A ground-state bootstrap for the XZ chain with second-neighbour bonds

Each site n ∈ ℤ has a spin ½, with Pauli matrices Xₙ, Yₙ, Zₙ, and

H = Σₙ [−XₙXₙ₊₁ − 0.5 ZₙZₙ₊₁ + XₙXₙ₊₂ + ZₙZₙ₊₂].

Without a trial state, bound ⟨ZₙZₙ₊₂⟩ and the energy per site, e, in every translation-invariant ground state.

Bounds are rounded outwards (lower ones down, upper ones up). Widths and percentages come from the printed bounds.

A ground state is stationary and no local operator A can lower its energy, so ⟨[H, A]⟩ = 0 and ⟨A†[H, A]⟩ ≥ 0. Here

[H, Xₙ] = 2i(−0.5Zₙ₋₁Yₙ − 0.5YₙZₙ₊₁ + Zₙ₋₂Yₙ + YₙZₙ₊₂),
[H, Yₙ] = 2i(−Xₙ₋₁Zₙ + 0.5Zₙ₋₁Xₙ + 0.5XₙZₙ₊₁ − ZₙXₙ₊₁ + Xₙ₋₂Zₙ − Zₙ₋₂Xₙ − XₙZₙ₊₂ + ZₙXₙ₊₂),
[H, Zₙ] = 2i(Xₙ₋₁Yₙ + YₙXₙ₊₁ − Xₙ₋₂Yₙ − YₙXₙ₊₂).

A semidefinite program over locally translation-invariant density matrices on four spins gives only ⟨ZₙZₙ₊₂⟩ ≤ 1. Each line adds one equation, or the real part of one inequality, rescaled and with its strings translated to the origin. It was picked for its gain and brevity, from up to 12 violated ones tried at that step. Its value at the previous optimum and the program's new bound follow. Any last steps that gained almost nothing are left out.
- A = X₁X₂: ⟨Z₁Z₂ − 4Z₁Z₃⟩ ≥ 0 (was −4.00), and now ⟨ZₙZₙ₊₂⟩ ≤ 0.143.
- A = Z₁ + 2Z₂ − 2iX₁Y₂: ⟨13X₁X₂ − 2Y₁Y₂ − 13X₁X₃ − 8Z₁Z₃ + 4X₁X₄⟩ ≥ 4 (was −1.14), and still ⟨ZₙZₙ₊₂⟩ ≤ 0.143.
- A = 3X₁X₂ − Y₁Y₂: ⟨X₁X₂ − Z₁Z₂ − 2X₁X₃ − 17Z₁Z₃ − 6Z₁Z₄⟩ ≥ 0 (was −2.89), and now ⟨ZₙZₙ₊₂⟩ ≤ 0.133.

Starting afresh from e ≤ 2.501:
- A = Z₁ − 2iY₁X₂: ⟨7X₁X₂ + 2Z₁Z₂ − 7X₁X₃ − 8Z₁Z₃ + 2X₁X₄⟩ ≥ 2 (was −19.07), and now e ≤ 0.061.
- A = Y₁Z₂ + Z₁Y₂: ⟨Y₁Y₂ − 2Z₁Z₂ + 4X₁X₃ + 4Z₁Z₃ + 4X₁X₄⟩ ≤ 0 (was 2.46), and now e ≤ −0.011.
- A = Y₁ − iX₁Z₂ + iZ₁X₂: ⟨9X₁X₂ + 3Y₁Y₂ + 7Z₁Z₂ − 8X₁X₃ − 7Z₁Z₃ + 2X₁X₄ + 2Z₁Z₄⟩ ≥ 3 (was −2.32), and now e ≤ −0.116.
The short conditions tried left ⟨ZₙZₙ₊₂⟩ ≥ −1 almost or wholly unchanged.

The state may be averaged over complex conjugation and over the Pauli strings that commute with H, which settles many equations. With the remaining ones that fit the window (for single strings A within it), and the inequalities of all A on k adjacent spins, the bounds are as follows. Widths are those of e, relative to the estimate |e| ≈ 1.31836 from the trial state below.

spins | k | equations | ⟨ZₙZₙ₊₂⟩ | e | width / |e| | time
3 | 1 | 0 | −1 to 0.334 | −2.001 to 0.001 | 152% | 0.05 s
4 | 2 | 0 | −1 to 0.123 | −2.001 to −0.304 | 129% | 0.1 s
5 | 3 | 6 | −0.941 to 0.032 | −1.461 to −0.562 | 68% | 0.3 s
6 | 4 | 18 | −0.900 to −0.151 | −1.4484 to −0.806 | 49% | 6 s

A matrix-product state of bond dimension 32 has ⟨ZₙZₙ₊₂⟩ = −0.6572 and proves e ≤ −1.31836. On six spins:

conditions | ⟨ZₙZₙ₊₂⟩
equations only | −0.921 to 0.907
equations, k = 1 | −0.921 to 0.318
equations, k = 2 | −0.921 to 0.114
equations, k = 3 | −0.911 to 0.018
equations, k = 4 | −0.900 to −0.151
e ≤ −1.31836 only | −0.933 to −0.339
equations, k = 4, e ≤ −1.31836 | −0.891 to −0.363

The interval from commutators, of width 0.749, is 1.3 times wider than the one from the trial energy, of width 0.594. On six spins positivity alone gives e ≥ −1.4543, and commutators raise that to −1.4484, closing about 4% of its gap to −1.31836. Without a trial state, the best bounds are −0.900 ≤ ⟨ZₙZₙ₊₂⟩ ≤ −0.151 and −1.4484 ≤ e ≤ −0.806. They come from the first table's row for six spins. The programs' certificates are not printed.